Moment hierarchy for a Kitaev–Heisenberg-type model on a three-coordinated trigonal net, K = (1, 1, 1), J = −0.3

Spins 1/2 with Pauli matrices σ = (X, Y, Z) sit on an infinite three-coordinated trigonal net. Its 3D cell has twelve sites (A1 to A12), and A4(0,0,1) is A4 shifted by (0,0,1) cells. Each cell's 18 bonds form three symmetry classes:
class 1, K₁ = 1: x-bonds A1–A4(0,0,1), A2–A3, A5–A8, A6–A9, A7–A11(0,0,−1), A10–A12 (making dimers)
class 2, K₂ = 1: y-bonds A1–A2, A3–A4, A5–A6(0,1,0), A7–A10, A8–A9(0,1,−1), A11–A12 (making dimers)
class 3, K₃ = 1: z-bonds A1–A7, A2–A10(1,1,1), A3–A5, A4–A6, A8–A12(1,1,−1), A9–A11 (making dimers)
H = Σ K σᵞᵢσᵞⱼ + J Σ σᵢ·σⱼ counts each bond once, with J = −0.3. Here γ is the bond's own axis. Bound the ground-state energy per site, e.

Bounds and proved ranges are rounded outwards (lower ends down, upper ends up). Gaps and percentages come from the printed numbers.

Let k₁, k₂, k₃ be the means of ⟨σᵞσᵞ⟩ over each class and c₁, c₂, c₃ those of ⟨σ·σ⟩ over each class. Then e = 0.5 k₁ + 0.5 k₂ + 0.5 k₃ − 0.15 c₁ − 0.15 c₂ − 0.15 c₃. One bond is diagonal in Bell states, with levels −0.1, −1.3, 0.7, 0.7. Term by term, e ≥ −(3/2) × 1.3 = −1.9500.

Any state bounds e from above. These repeat a unit along the given cell vectors, perhaps with commuting or disjoint gates on top, so that interval arithmetic can evaluate them on the infinite lattice.
optimized unit | repeated by | e ≤
twelve unentangled spins | (1,0,0) (0,1,0) (0,0,1) | −0.65 + 10⁻⁶
twelve spins with 18 commuting gates exp(−iθSᶻSᶻ), one a bond, in local axes | (1,0,0) (0,1,0) (0,0,1) | −0.9021
two 12-site clusters | (1,0,0) (0,1,0) (0,0,2) | −0.8464
two 12-site clusters joined by three 4-site and four 3-site gates | (1,0,0) (0,1,0) (0,0,2) | −0.9292

The matrix ⟨P†Q⟩ over any list of operators is positive semidefinite in every state. A ground state averaged over symmetries keeps its energy, so entries can be equated under translations and 12 point operations, and many vanish or coincide by spin symmetries and time reversal. Optimizing over the remaining entries, or moments, is a semidefinite program, whose dual certificate is verified in interval arithmetic. The list is centred on A1, with 1 included, and reach is the sum of an operator's sites' distances from the centre, in bonds. For example, with A1, A4(0,0,1), A2, A7 as sites 0 to 3, the matrix's real part includes
P \ Q | X₀ | X₁ | X₂ | iZ₀Y₂ | iZ₀Y₃
X₀ | 1 | k₁ | ⟨X₀X₂⟩ | k₂ | ⟨Y₀Y₃⟩
X₁ | k₁ | 1 | ⟨X₁X₂⟩ | 0 | 0
X₂ | ⟨X₀X₂⟩ | ⟨X₁X₂⟩ | 1 | −⟨Z₀Z₂⟩ | 0
iZ₀Y₂ | k₂ | 0 | −⟨Z₀Z₂⟩ | 1 | ⟨Y₂Y₃⟩
iZ₀Y₃ | ⟨Y₀Y₃⟩ | 0 | 0 | ⟨Y₂Y₃⟩ | 1

rung | operators added (how many) | moments | e ≥ | relative gap to −0.9292 | seconds
1 | X, Y, Z to reach 1 (12); H's own bond strings to reach 1 (9) | 18 | −1.1259 | 21% | <0.1
2 | X, Y, Z to reach 2 (30); H's own bond strings to reach 3 (27) | 252 | −1.1259 | 21% | <0.1
3 | other Pauli strings on bonds to reach 3 (54) | 486 | −1.0498 | 13% | <0.1
4 | products of spins two steps apart to reach 2 (81) | 1263 | −1.0303 | 11% | 0.6
5 | three-spin products to reach 3 (243) | 1263 | −1.0053 | 8.2% | 0.6
6 | X, Y, Z to reach 3 (66); other Pauli strings on bonds to reach 5 (126) | 4269 | −0.9954 | 7.1% | 15
Three-spin products live on connected triples.

Starting from rung 5's −1.0053, each group of operators is either dropped or extended by one shell, and the extensions' gains were used to choose rung 6:
operators | e ≥ if dropped | next reach (how many) | moments | e ≥ if extended
X, Y, Z | −1.0053 | 3 (66) | 2694 | −1.0018
H's own bond strings | −1.0053 | 5 (63) | 2436 | −1.0051
other Pauli strings on bonds | −1.0053 | 5 (126) | 2838 | −1.0031
products of spins two steps apart | −1.0081 | not run | – | –
three-spin products | −1.0303 | not run | – | –
Dropping three-spin products costs most, 0.025 or 33% of that rung's gap. Of the extensions that were run, that of X, Y, Z gains most, 0.0035 or 4.6% of that rung's gap. Adding other Pauli strings on bonds gained 0.0761 at first, but none of that is lost by dropping them now.

Rung 6 raises the −1.9500 found by hand to −0.9954, with a separate certificate that isn't printed. So −0.9954 ≤ e ≤ −0.9292, which is 0.2792 to 0.3454 below the unentangled state's −0.65. Diagonalizing 12 sites with periods (1,0,0) (0,1,0) (0,0,1) gives an uncertified −1.0020, which the lower bound rules out for the infinite lattice. Minimizing and maximizing a mean under rung 5 and e ≤ −0.9292 bounds it too.
symmetry-averaged mean | rung 6, uncertified | best trial state | proved range
k₁ | −0.514 | −0.387 | −0.881 to −0.084
k₂ | −0.541 | −0.667 | −0.881 to −0.084
k₃ | −0.510 | −0.394 | not run
c₁ | 0.501 | 0.702 | not run
c₂ | 0.409 | −0.040 | not run
c₃ | 0.506 | 0.705 | −0.562 to 0.990

At other values of J, rung 5 and a state with commuting gates, its repeating unit and angles chosen afresh for each row, give these bounds, beside some of the rung's uncertified means:
J | e ≥ | e ≤ | relative gap | c₁ | c₂ | c₃
−0.9 | −1.4798 | −1.3200 | 12% | 0.57 | 0.57 | 0.57
−0.7 | −1.3130 | −1.1781 | 11% | 0.54 | 0.54 | 0.54
−0.5 | −1.1546 | −1.0382 | 11% | 0.51 | 0.51 | 0.51
−0.1 | −0.8673 | −0.7749 | 12% | 0.42 | 0.42 | 0.42
0.1 | −1.0282 | −0.9182 | 12% | −1.48 | −1.48 | −1.48
0.5 | −1.9387 | −1.7382 | 12% | −1.53 | −1.53 | −1.53